A particle in a convex hexagon

The vertices are A(0, 0), B(3, 0), C(4, 1), D(4, 2), E(1, 4) and F(0, 1). Bound the lowest eigenvalue λ of the continuum −∇² with hard walls.

Bounds are rounded outwards (lower ones down, upper ones up), and mean energies are rounded up. Gaps and errors come from the printed bounds.

Each side has a linear function d that vanishes on it, and a point's distance from it is d/|∇d|.

side | function | length | value at (2, 3/2) | length/distance
AB | d₁ = y | 3 | 3/2 | 2
BC | d₂ = y + 3 − x | √2 | 5/2 | 4/5
CD | d₃ = 4 − x | 1 | 2 | 1/2
DE | d₄ = 14 − 2x − 3y | √13 | 11/2 | 26/11
EF | d₅ = 3x + 1 − y | √10 | 11/2 | 20/11
FA | d₆ = x | 1 | 2 | 1/2

The area is S = 11, the perimeter P = 13.182, and the last column adds up to Q = 7.9818. As 11d₁ + 3d₄ + 2d₅ = 44, the inradius is R ≤ 44/(11 + 3√13 + 2√10) ≤ 1.564. With j = 2.4048255… the first zero of J₀, the classical inequalities for convex regions give:

name | inequality | bound
Hersch | λ ≥ (π/2R)² | 1.008
Makai | λ ≥ (πP/4S)² | 0.8858
Faber–Krahn | λ ≥ πj²/S | 1.651
Pólya–Szegő | λ ≤ j²Q/2S | 2.099
Pólya | λ ≤ (πP/2S)² | 3.544

Next, |∇ψ|² = (1/3)(∂yψ)² + (1/7)(∂xψ + 2∂yψ)² + (2/21)(3∂xψ − ∂yψ)². The longest chords in these directions are 4×(0, 1) (between E and (1, 0)), (7/4)×(1, 2) (between A and (7/4, 7/2)) and (6/5)×(3, −1) (between C and (2/5, 11/5)). On a chord t×v, the squared derivative along v costs at least π²/t², so λ ≥ π²(1/48 + 16/343 + 25/378) ≥ 1.318.

Barta's bound is the infimum of −∇²φ/φ for a positive φ. With φ = d₁^0.8 d₂^0.3 d₃^0.4 d₄^0.8 d₅ that ratio is

0.16/d₁² + 0.42/d₂² + 0.24/d₃² + 2.08/d₄² − 0.48/(d₁d₂) + 3.84/(d₁d₄) + 1.6/(d₁d₅) − 0.24/(d₂d₃) + 0.48/(d₂d₄) + 2.4/(d₂d₅) − 1.28/(d₃d₄) + 2.4/(d₃d₅) + 4.8/(d₄d₅).

Exact Bernstein coefficients on 10 triangles show it to be at least 1.21. At (2, 1.5), where d = (1.5, 2.5, 2, 5.5, 5.5, 2), it is 1.220. This bound is below Faber–Krahn's.

Crouzeix–Raviart elements prove λ₂ ≥ 4.16, so Temple's bound is mean − variance/(4.16 − mean). The trial states are d₁d₂d₃d₄d₅d₆ times a polynomial. The mean energy and variance below belong to the polynomial that is best for Temple, and Rayleigh's upper bound has its own.

degree | terms | mean | variance | Temple | Rayleigh | gap/Rayleigh | time
0 | 1 | 2.035 | 1.692 | 1.238 | 2.035 | 39% | 8 ms
1 | 3 | 1.919 | 1.219 | 1.375 | 1.915 | 28% | 9 ms
2 | 6 | 1.929 | 1.04 | 1.462 | 1.867 | 22% | 10 ms
4 | 15 | 2.0402 | 0.930 | 1.601 | 1.844 | 13% | 20 ms
6 | 28 | 2.012 | 0.7455 | 1.664 | 1.838 | 9.5% | 30 ms
8 | 45 | 1.9802 | 0.616 | 1.697 | 1.8363 | 7.6% | 50 ms

Lehmann–Goerisch with 636 quintic finite-element functions gives 1.834650 ≤ λ ≤ 1.834653. Measured from the latter, Temple's error at degree 8 is about 84 times Rayleigh's. At F, with 161.6°, ψ grows as r^1.11, but these polynomials as r².